Temple and Schur bounds for Cr₄ as an open chain of 4

All 4 sites are Cr³⁺ (s = 3/2). H = Σ J Sᵢ·Sⱼ over 3 bonds (model values, cm⁻¹):
J = 8 on 2–3
J = 5 on 1–2
J = 4 on 3–4
Bound E(S), the lowest energy of total spin S, and find the ground state's spin.

Bounds are rounded outwards (lower ones down, upper ones up), and the squared elements w and the terms of Schur's sum are rounded up. Errors and differences come from the printed numbers.

With S(…) summing spins, H is H₀ = 5 S(1,3)·S₂ plus V = 3 S₂·S₃ + 4 S₃·S₄. If S(1,3) and S(1,2,3) have spins a and b, H₀ has Kambe's levels ε = −2.5 a(a+1) + 2.5 b(b+1) − 9.375. Piece by piece,
  3 S₃·S(2,4) ≥ −3×(3/2)×(3 + 1) = −18
  S₃·S₄ ≥ −(3/2)×(3/2 + 1) = −3.75
Pairs in several pieces get their full J: 3 + 1 = 4 on 3–4. So V ≥ −18 − 3.75 = −21.75.

By Weyl, a sector's nth level is at least its nth ε − 21.75; ρ is this bound for n = 2. Its first Kambe state has ⟨H⟩ = η ≥ E, where each bond of V adds J × projection factors × the dot product of the groups it joins. V's squared elements w to other states follow from 6j symbols, and only nonzero ones are listed. Temple gives E ≥ η − Σw/(ρ − η) if η < ρ. The Schur complement gives E ≥ L if L < ρ and Σ w/(ε − 21.75 − L) ≤ η − L.

S = 0, 4 multiplets: (a, b) = (3, 3/2) at ε = −30, (2, 3/2) at −15, (1, 3/2) at −5, (0, 3/2) at 0.
  η = −30 + 3×(1/2)×(−6) + 4×(4/5)×(−15/4) = −51, and ρ = −36.75.
  To (2, 3/2) at −15: w = (3 − 4)²×63/80 = 0.7875
  Temple: E ≥ −51 − 0.7875/14.25 ≥ −51.0553.
  Schur: L = −51.0551 works, as 0.7875/14.3051 ≤ 0.05506 ≤ 0.0551.

S = 1, 9 multiplets: (a, b) = (3, 3/2) at ε = −30, (2, 1/2) at −22.5, (3, 5/2) at −17.5, (2, 3/2) at −15, …
  η = −30 + 3×(1/2)×(−6) + 4×(4/5)×(−11/4) = −47.8, and ρ = −44.25.
  To (2, 1/2) at −22.5: w = 4²×7/8 = 14
  To (3, 5/2) at −17.5: w = 4²×9/25 = 5.76
  To (2, 3/2) at −15: w = (15×3 − 11×4)²×7/2000 = 0.0035
  To (2, 5/2) at −2.5: w = 4²×9/1000 = 0.144
  Temple: E ≥ −47.8 − 19.9075/3.55 ≥ −53.4078, worse than Weyl's −51.75.
  Schur: L = −50.5412 works, as 14/6.2912 + 5.76/11.2912 + 0.0035/13.7912 + 0.144/26.2912 ≤ 2.225331 + 0.510132 + 0.000254 + 0.005478 = 2.741195 ≤ 2.7412.

S = 2, 11 multiplets: (a, b) = (3, 3/2) at ε = −30, (2, 1/2) at −22.5, (3, 5/2) at −17.5, (2, 3/2) at −15, …
  η = −30 + 3×(1/2)×(−6) + 4×(4/5)×(−3/4) = −41.4, and ρ = −44.25.
  To (2, 1/2) at −22.5: w = 4²×63/40 = 25.2
  To (3, 5/2) at −17.5: w = 4²×21/25 = 13.44
  To (2, 3/2) at −15: w = (5×3 − 4)²×63/2000 = 3.8115
  To (2, 5/2) at −2.5: w = 4²×21/1000 = 0.336
  Temple fails, as η ≥ ρ.
  Schur: L = −48.7484 works, as 25.2/4.4984 + 13.44/9.4984 + 3.8115/11.9984 + 0.336/24.4984 ≤ 5.602 + 1.41498 + 0.31767 + 0.01372 = 7.34837 ≤ 7.3484.

S = 3, 10 multiplets: (a, b) = (3, 3/2) at ε = −30, (3, 5/2) at −17.5, (2, 3/2) at −15, (1, 3/2) at −5, …
  η = −30 + 3×(1/2)×(−6) + 4×(4/5)×(9/4) = −31.8, and ρ = −39.25.
  To (3, 5/2) at −17.5: w = 4²×24/25 = 15.36
  To (2, 3/2) at −15: w = (5×3 + 3×4)²×63/2000 < 22.964
  To (2, 5/2) at −2.5: w = 4²×3/125 = 0.384
  Temple fails, as η ≥ ρ.
  Schur: L = −41.9442 works, as 15.36/2.6942 + 22.964/5.1942 + 0.384/17.6942 ≤ 5.701136 + 4.421086 + 0.021703 = 10.143925 ≤ 10.1442.

Diagonalization certifies −51.030914 ≤ E(0) ≤ −51.030913. Errors from that upper end, relative to η − E ≈ −51 + 51.030913 = 0.030913, with Schur and Ritz keeping the lowest Kambe states exactly:
  Weyl: ≥ −51.75 (2326%)
  Temple: ≥ −51.0553 (79%)
  1 state: ≥ −51.0551 (78%), ≤ −51 (100%)
  2 states: ≥ −51.030965 (0.17%), ≤ −51.030845 (0.22%)
  3 states: ≥ −51.030914 (<0.01%), ≤ −51.030913 (<0.01%)
Second-order perturbation theory, −51 − 0.7875/15 ≈ −51.0525, is too low by 70% of η − E.

For other spins Weyl gives E(4) ≥ −39.25 from (3, 5/2), E(5) ≥ −21.75 from (3, 7/2), E(6) ≥ 0.75 from (3, 9/2). So S = 0 is lowest, by between −50.5412 + 51.030913 = 0.489713 and −47.8 + 51.030914 = 3.230914 cm⁻¹.